Energy bounds for the spin-1 transverse-field Ising chain with bonds from the substitution A → AB, B → BBA

An infinite chain has spins Sₙ of length 1 (ħ = 1). A bond of type A adds −SˣₙSˣₙ₊₁ to H, and one of type B adds −0.5 SˣₙSˣₙ₊₁. Each site adds −Sᶻₙ. The letters are those of the infinite word that A → AB, B → BBA generates. Bound the ground-state energy per site, e.

Bounds are rounded outwards (lower ones down, upper ones up). Gaps come from the printed bounds.

The word begins ABBBABBABBAABBBABBAABBBA. The letter counts transform by [[1, 1], [1, 2]], with leading eigenvalue (3 + √5)/2, so A and B have frequencies (3 − √5)/2 and (−1 + √5)/2. Counting longer words in the substituted ones gives theirs likewise. Share each term equally among the windows of three spins that hold it. H is the sum of the windows' operators, so e is at least the mean of their lowest levels.

bonds | frequency | operator | lowest level
AA | (5 − 2√5)/5 | −0.5 Sˣ₁Sˣ₂ − 0.5 Sˣ₂Sˣ₃ − (1/3) Sᶻ₁ − (1/3) Sᶻ₂ − (1/3) Sᶻ₃ | −1.2896
AB | (5 − √5)/10 | −0.5 Sˣ₁Sˣ₂ − 0.25 Sˣ₂Sˣ₃ − (1/3) Sᶻ₁ − (1/3) Sᶻ₂ − (1/3) Sᶻ₃ | −1.1552
BA | (5 − √5)/10 | −0.25 Sˣ₁Sˣ₂ − 0.5 Sˣ₂Sˣ₃ − (1/3) Sᶻ₁ − (1/3) Sᶻ₂ − (1/3) Sᶻ₃ | −1.1552
BB | (−5 + 3√5)/5 | −0.25 Sˣ₁Sˣ₂ − 0.25 Sˣ₂Sˣ₃ − (1/3) Sᶻ₁ − (1/3) Sᶻ₂ − (1/3) Sᶻ₃ | −1.0547

So e ≥ −1.1351.

From above, cut the chain into blocks in symmetrized ground states, so that cut bonds average to zero. For example, open blocks have ground energies −2.136 for A, −2.032 for B, −4.375 for AAB, −4.338 for ABA, −4.218 for ABB, −4.227 for BAB and −4.103 for BBB. Optimized cuts give e ≤ −1.043 for blocks of up to 2 spins, −1.073 for 4, −1.079 for 6, −1.082 for 8 and −1.084 for 10. With up to six, the main blocks are AABAB (24% of the spins), BABBA (21%) and BAAB (14%). After 7 substitutions A and B become blocks of 610 and 987 spins that tile the chain with the frequencies of A and B. On them, matrix-product states of bond dimension 16 have energies of at most −664.89 and −1075.81, so the mean energy over the mean length gives e ≤ −1.089.

In the optimized lower bounds below, each window may pass to the next any operator on their common spins, which can beat the shares printed above. A gap is the distance to −1.089, as a fraction of |e| ≈ 1.089.

spins | words | equal shares | gap | optimized | gap | time
3 | 4 | −1.1351 | 4.2% | −1.115 | 2.4% | 0.1 s
4 | 7 | −1.124 | 3.2% | −1.101 | 1.1% | 0.6 s

Hence −1.101 ≤ e ≤ −1.089. The lower bound comes from the optimized windows of four spins in this table, by a separate certificate that is not printed.